Smearing bounds for a quantum plasma of four species

Point charges Z fill space on a rigid background of charge density −3/(4πr_s³), with Coulomb forces, in Hartree units. We bound the ground-state energy per particle, ε, at r_s = 0.06, 0.2, 1.5 and 10.

Species | Fixed share | Z | Mass | Statistics
A | 0.2 | 1 | 1 | Fermi, two flavours
B | 0.4 | 2 | 2 | Fermi, four flavours
C | 0.3 | 3 | 3 | Fermi, two flavours
D | 0.1 | 4 | 4 | Fermi, one flavour

Bounds are rounded outwards (lower ones down, upper ones up), and each species' trial energy is rounded up. Gaps come from the printed numbers.

Following Lieb and Narnhofer, smear each charge over a radius R, with a share Q(y) of it within yR. By Newton's theorem that lowers the repulsion, and with the self-energies Z²α/R added the electrostatic energy is positive. Here α = (1 + ∫₀¹Q²/y² dy)/2. The background costs ZβR²/(2r_s³) more, with β = ∫₀¹y² dQ. The best R = r_s∛(Zα/β) bounds the potential energy by −cZ^(5/3)/r_s, where c = (3/2)∛(α²β).

(a) The density ∝ (1 + 2y)(1 − y⁴)/y² has Q = (15/22)y + (15/22)y² − (3/22)y⁵ − (5/22)y⁶, so Q²/y² = 225/484 + (225/242)y + (225/484)y² − (45/242)y⁴ − (60/121)y⁵ − (75/242)y⁶ + (9/484)y⁸ + (15/242)y⁹ + (25/484)y¹⁰. Then 2α = 1 + 225/484 + 225/484 + 75/484 − 9/242 − 10/121 − 75/1694 + 1/484 + 3/484 + 25/5324 = 18015/9317, and β = 5/22 + 15/44 − 15/154 − 15/88 = 185/616. So ∛(α/β) = 1.477 and c ≤ 0.9822.

(b) The density ∝ y²(1 + 3y)(1 − y⁴) has Q = (9/13)y⁵ + (45/26)y⁶ − (5/13)y⁹ − (27/26)y¹⁰, so Q²/y² = (81/169)y⁸ + (405/169)y⁹ + (2025/676)y¹⁰ − (90/169)y¹² − (36/13)y¹³ − (1215/338)y¹⁴ + (25/169)y¹⁶ + (135/169)y¹⁷ + (729/676)y¹⁸. Then 2α = 1 + 9/169 + 81/338 + 2025/7436 − 90/2197 − 18/91 − 81/338 + 25/2873 + 15/338 + 729/12844 = 65386830/54641587, and β = 45/91 + 135/104 − 45/143 − 45/52 = 4905/8008. So ∛(α/β) = 0.9922 and c ≤ 0.9046.

(c) The density ∝ (1 + y)(1 − y⁴)/y² has Q = (15/17)y + (15/34)y² − (3/17)y⁵ − (5/34)y⁶, so Q²/y² = 225/289 + (225/289)y + (225/1156)y² − (90/289)y⁴ − (120/289)y⁵ − (75/578)y⁶ + (9/289)y⁸ + (15/289)y⁹ + (25/1156)y¹⁰. Then 2α = 1 + 225/289 + 225/578 + 75/1156 − 18/289 − 20/289 − 75/4046 + 1/289 + 3/578 + 25/12716 = 46582/22253, and β = 5/17 + 15/68 − 15/119 − 15/136 = 265/952. So ∛(α/β) = 1.555 and c ≤ 1.0097.

The uniform ball has α = β = 3/5 and c = 9/10, the best of these. Here ⟨Z^(5/3)⟩ = 0.2 + 0.4 × 3.1748 + 0.3 × 6.2403 + 0.1 × 10.079 = 4.3499, which one radius for all would raise to ∛(⟨Z²⟩²⟨Z⟩) = ∛(6.1² × 2.3) = 4.4069. Ideal Fermi seas bound the kinetic energy by (0.2 × 0.21688 + 0.4 × 0.10844 + 0.3 × 0.094729 + 0.1 × 0.054219)/r_s² = 0.12059/r_s². From above, fermions take the best of a Fermi sea, a polarized one and a polarized determinant of Gaussians on a bcc lattice. The species are either mixed but independent, or apart in neutral domains, and the table has each one's energy per particle.

r_s | 0.06 | 0.2 | 1.5 | 10
ε ≥, uniform balls of one radius | −32.61 | −16.82 | −2.591 | −0.3955
ε ≥, (a) | −37.72 | −18.35 | −2.795 | −0.4261
ε ≥, (b) | −32.09 | −16.66 | −2.570 | −0.3923
ε ≥, (c) | −39.71 | −18.95 | −2.875 | −0.4381
ε ≥, uniform balls with R ∝ ∛Z | −31.76 | −16.56 | −2.557 | −0.3903
A mixed | 56.87 (sea) | 4.41 (sea) | −0.038 (sea) | −0.0257 (crystal)
B mixed | 16.59 (sea) | −1.34 (sea) | −0.853 (crystal) | −0.1720 (crystal)
C mixed | −8.53 (sea) | −10.04 (crystal) | −2.214 (crystal) | −0.3792 (crystal)
D mixed | −41.80 (crystal) | −18.19 (crystal) | −3.019 (crystal) | −0.4842 (crystal)
ε ≤, mixed | 11.28 | −4.48 | −1.314 | −0.2361
A apart | 299.30 (sea) | 25.34 (sea) | 0.186 (sea) | −0.0425 (crystal)
B apart | 41.67 (sea) | −0.29 (sea) | −1.084 (crystal) | −0.2369 (crystal)
C apart | 1.54 (sea) | −11.17 (crystal) | −2.909 (crystal) | −0.5116 (crystal)
D apart | −48.63 (sea) | −28.41 (crystal) | −5.201 (crystal) | −0.8556 (crystal)
ε ≤, apart | 72.13 | −1.24 | −1.789 | −0.3423
best gap/(0.9⟨Z^(5/3)⟩/r_s) | 66% | 62% | 29% | 12%

With each species in its own neutral domain, the kinetic bound becomes 0.37921/r_s², so ε ≥ 40.08 at r_s = 0.06. That exceeds the upper bound, so there they don't separate in that way.